Magnetization curves of an Ising model on the close-packed bilayer, with J₁, J₁′ and J₃′

The infinite close-packed bilayer consists of the integer points (x, y, z) with z = 0 or 1 and x − y ≡ z mod 3, with metric R² = x² + xy + y² + 2z². Each site has a spin σ = ±1, and H = Σ J σᵢσⱼ, counting each pair once, with couplings labelled by symmetry class.

class | R² | example | pairs per site
1 | 3 | (0,0,0) to (1,1,0), Δz = 0 | 3
1′ | 3 | (0,0,0) to (1,0,1), Δz = ±1 | 3/2
3′ | 9 | (0,0,0) to (2,1,1), Δz = ±1 | 3

Bound the least energy per site E₀ at each magnetization M from 0 to 1, for (J₁, J₁′, J₃′) = (5, 5, 2), (10, −6, −1), (8, 8, 5), (8, 5, −1) and (4, −2, 1).

With spatial averages M = ⟨σ⟩ and C = ⟨σᵢσⱼ⟩, the energy per site is E = 3J₁C₁ + (3/2)J₁′C₁′ + 3J₃′C₃′. An inequality that holds in every state of a small cluster can be averaged over all the cluster's symmetry images. That makes it a linear constraint on these moments in any configuration, periodic or not. Below, a, b, c, … are the values on a cluster's sites, in order, and brackets give the classes of their pairs. Coexisting domains of two structures attain the chord between their points (M, E). Kanamori's method proves a chord to be E₀ by writing E minus the chord as a sum of nonnegative terms.

For (5, 5, 2), E = 15C₁ + (15/2)C₁′ + 6C₃′. A search of periodic cells suggests these structures, with moments (M, C₁, C₁′, C₃′):
I: σ = −1 only where x + y ≡ 0 mod 2 (4-site cell); (0, −1/3, −1/3, −1/3); E = −19/2
II: σ = −1 only where y ≡ 0 mod 3 (6-site cell); (1/3, −1/3, 1/9, 1/9); E = −7/2
III: σ = −1 only at (0,0,0), (0,2,1), with periods (2,2,0), (−2,4,0) (8-site cell); (1/2, 0, 0, 0); E = 0
IV: σ = +1 everywhere; (1, 1, 1, 1); E = 57/2

On the equilateral triangle a (0,0,0), b (1,1,0), c (−1,2,0) [all pairs in class 1], ⟨(a+b+c)²⟩ = 3 + 6C₁ ≥ 1, as the sum is odd, so L₁ = 1 + 3C₁ ≥ 0.
On the tetrahedron a (0,0,0), b (1,1,0), c (−1,2,0), d (0,−1,1) [ab, ac, bc in class 1; ad in 1′; bd, cd in 3′], ⟨(a+b+c+d−1)²⟩ = 5 − 8M + 6C₁ + 2C₁′ + 4C₃′ ≥ 1, so L₂ = 2 − 4M + 3C₁ + C₁′ + 2C₃′ ≥ 0.
On the regular tetrahedron a (2,−1,0), b (0,0,0), c (1,1,0), d (1,0,1) [ab, ac, bc in 1; ad, bd, cd in 1′], ⟨(a+b+c+d−1)²⟩ = 5 − 8M + 6C₁ + 6C₁′ ≥ 1, so L₃ = 2 − 4M + 3C₁ + 3C₁′ ≥ 0.
Chord I–II is exact, as E − (18M − 19/2) = (1/2)L₁ + 3L₂ + (3/2)L₃ ≥ 0.
On (0,0,0), (1,1,0) [in class 1], L₄ = ⟨(1−a)(1−b)⟩ = 1 − 2M + C₁ ≥ 0.
Chord II–III is exact, as E − (21M − 21/2) = 3L₂ + (3/2)L₃ + (3/2)L₄ ≥ 0.
On (0,0,0), (2,1,1) [in class 3′], L₅ = ⟨(1−a)(1−b)⟩ = 1 − 2M + C₃′ ≥ 0.
On (0,0,0), (1,0,1) [in class 1′], L₆ = ⟨(1−a)(1−b)⟩ = 1 − 2M + C₁′ ≥ 0.
Chord III–IV is exact, as E − (57M − 57/2) = 15L₄ + 6L₅ + (15/2)L₆ ≥ 0.

So in a field, with energy E − hM, M = 0 for 0 < h < 18, M = 1/3 for 18 < h < 21, M = 1/2 for 21 < h < 57 and M = 1 for h > 57. A linear program at fixed M also bounds E₀, starting from the range that the one-site moment leaves each term alone (Fréchet's inequalities). The table gives its bound at the M of I, II and III as larger clusters are admitted, and the worst gap there, relative to the 19/2 by which I beats a random arrangement with the same M, which has E = 0.

M | 0 | 1/3 | 1/2 | gap
each term alone (Fréchet) | −57/2 | −19/2 | 0 | 200%
plus L on ≤ 3 sites | −37/2 | −19/2 | 0 | 95%
plus L on ≤ 4 sites | −19/2 | −7/2 | 0 | 0

For (10, −6, −1), E = 30C₁ − 9C₁′ − 3C₃′. The candidates are:
V: σ = −1 only where x + y + z ≡ 0 mod 2 (4-site cell); (0, −1/3, 1/3, 1/3); E = −14
II: M = 1/3, E = −34/3
IV: M = 1, E = 18

On the sites of L₃, ⟨(a+b+c−d−1)²⟩ = 5 − 4M + 6C₁ − 6C₁′ ≥ 1, so L₇ = 2 − 2M + 3C₁ − 3C₁′ ≥ 0.
On the sites of L₂, ⟨(a+b+c−d−1)²⟩ = 5 − 4M + 6C₁ − 2C₁′ − 4C₃′ ≥ 1, so L₈ = 2 − 2M + 3C₁ − C₁′ − 2C₃′ ≥ 0.
Chord V–II is exact, as E − (8M − 14) = 6L₁ + (5/2)L₇ + (3/2)L₈ ≥ 0.
Chord II–IV is exact, as E − (44M − 26) = 18L₄ + (5/2)L₇ + (3/2)L₈ ≥ 0.
So M = 0 for 0 < h < 8, M = 1/3 for 8 < h < 44 and M = 1 for h > 44. At M = 0 the linear program's bound, with Fréchet's inequalities always kept, drops from −14 to −20 without L₁, −19 without L₇ and −16 without L₈. No other single L matters there.

For (8, 8, 5), E = 24C₁ + 12C₁′ + 15C₃′. The candidates are:
I: M = 0, E = −17
III: M = 1/2, E = 0
IV: M = 1, E = 51

On the rhombus a (0,0,0), b (1,1,0), c (0,−1,1), d (1,0,1) [ab, cd in 1; ac, ad, bd in 1′; bc in 3′], ⟨(a+b+c+d−1)²⟩ = 5 − 8M + 4C₁ + 6C₁′ + 2C₃′ ≥ 1, so L₉ = 2 − 4M + 2C₁ + 3C₁′ + C₃′ ≥ 0.
Chord I–III is exact, as E − (34M − 17) = (27/4)L₂ + (1/4)L₃ + (3/2)L₉ ≥ 0.
Chord III–IV is exact, as E − (102M − 51) = 24L₄ + 15L₅ + 12L₆ ≥ 0.
So M = 0 for 0 < h < 34, M = 1/2 for 34 < h < 102 and M = 1 for h > 102. At M = 0 the linear program's bound drops from −17 to −73/3 without L₂ and −19 without L₉. No other single L matters there.

For (8, 5, −1), E = 24C₁ + (15/2)C₁′ − 3C₃′. The candidates are:
VI: σ = −1 only where y + 2z ≡ 0, 1 mod 4 (8-site cell); (0, −1/3, −1/3, 1/3); E = −23/2
II: M = 1/3, E = −15/2
VII: σ = −1 only where y + 2z ≡ 0 mod 4 (8-site cell); (1/2, 0, 0, 1/3); E = −1
VIII: σ = −1 only where 4x − y ≡ 0, 7 mod 18 (12-site cell); (2/3, 1/3, 1/3, 2/3); E = 17/2
IV: M = 1, E = 57/2

On a (0,0,0), b (1,1,0), c (−1,2,0), d (0,3,0), e (1,0,1), f (−1,1,1), g (0,2,1), add these lines, whose means follow the arrows:
  −2(a + b + c + e + f + g) → −12M
  5(bc + ef) + 3(bd + cd) + 2(ab + ac + eg + fg) → 24C₁
  2(ae + af + bg + cg) − (be + cf) → 6C₁′
  −3(de + df) → −6C₃′
  2ag − (bf + ce) → 0, in a further class 2, with R² = 6
Over 2⁷ states the least sum is −12, so L₁₀ = 2 − 2M + 4C₁ + C₁′ − C₃′ ≥ 0.
Chord VI–II is exact, as E − (12M − 23/2) = (5/2)L₁ + (3/2)L₃ + 3L₁₀ ≥ 0.
On a (0,0,0), b (1,1,0), c (−1,2,0), d (0,3,0), e (1,0,1), f (−1,1,1), g (2,1,1), k (0,2,1), add:
  −9(a + b + c + e + f + k) → −54M
  4(ab + ac + bc + ef + ek + fk) + 3(bd + cd + eg + gk) → 36C₁
  4af + ae + be + bk + cf + ck − 3(bg + dk) → 3C₁′
  −3(ag + cg + de + df) → −12C₃′
  ak + bf + ce − 3dg → 0, in class 2
Over 2⁸ states the least sum is −31, so L₁₁ = 31 − 54M + 36C₁ + 3C₁′ − 12C₃′ ≥ 0.
Chord II–VII is exact, as E − (39M − 41/2) = (9/4)L₃ + (33/4)L₄ + (1/4)L₁₁ ≥ 0.
Chord VII–VIII is exact, as E − (57M − 59/2) = 15L₄ + (27/4)L₆ + (1/4)L₁₁ ≥ 0.
Chord VIII–IV is exact, as E − (60M − 63/2) = (39/2)L₄ + 9L₆ + (3/2)L₈ ≥ 0.
So M = 0 for 0 < h < 12, M = 1/3 for 12 < h < 39, M = 1/2 for 39 < h < 57, M = 2/3 for 57 < h < 60 and M = 1 for h > 60. At M = 0 the linear program's bound drops from −23/2 to −51/4 without L₁, −49/4 without L₃ and −25/2 without L₁₀. No other single L matters there.

For (4, −2, 1), E = 12C₁ − 3C₁′ + 3C₃′. The candidates are:
IX: σ = −1 only where y ≡ 0, 1 mod 4 (8-site cell); (0, −1/3, 1/3, −1/3); E = −6
II: M = 1/3, E = −4
X: σ = −1 only where y ≡ 0 mod 4 (8-site cell); (1/2, 0, 1/3, 0); E = −1
IV: M = 1, E = 12

On a (2,−1,0), b (0,0,0), c (3,0,0), d (−1,2,0), e (2,2,0), f (0,3,0), g (3,−1,1), k (1,0,1), l (−1,1,1), m (2,1,1), o (0,2,1), p (1,3,1), add:
  −2(g + k + l + m + o + p) → −12M
  2(gk + gm + kl + km + ko + lo + mo + mp + op) + ab + ac + bd + ce + df + ef → 24C₁
  −(ak + bk + cm + do + em + fo) → −6C₁′
  ao + bm + co + dm + ek + fk → 6C₃′
  2(go + kp + lm) − (ad + ae + bc + bf + cf + de) → 0, in a further class 3, with R² = 9
  2(gl + gp + lp) − 2(af + be + cd) → 0, in a further class 4, with R² = 12
Over 2¹² states the least sum is −12, so L₁₂ = 2 − 2M + 4C₁ − C₁′ + C₃′ ≥ 0.
Chord IX–II is exact, as E − (6M − 6) = 3L₁₂ ≥ 0.
On a (2,−1,0), b (3,0,0), c (1,1,0), d (2,2,0), e (0,3,0), f (1,0,1), g (−1,1,1), k (0,2,1), add:
  −2(a + b + c + d + e + f + g + k) → −16M
  ab + ac + bc + bd + cd + ce + de + fg + fk + gk → 10C₁
  ag + ak + bk + df + ef + eg → 6C₃′
Over 2⁸ states the least sum is −8, so L₁₃ = 4 − 8M + 5C₁ + 3C₃′ ≥ 0.
Chord II–X is exact, as E − (18M − 10) = 4L₄ + L₇ + L₁₃ ≥ 0.
Chord X–IV is exact, as E − (26M − 14) = 9L₄ + 3L₅ + L₇ ≥ 0.
So M = 0 for 0 < h < 6, M = 1/3 for 6 < h < 18, M = 1/2 for 18 < h < 26 and M = 1 for h > 26. At M = 0 the linear program's bound drops from −6 to −7 without L₁₂. No other single L matters there.

The searches whose results were kept took 0.9 s.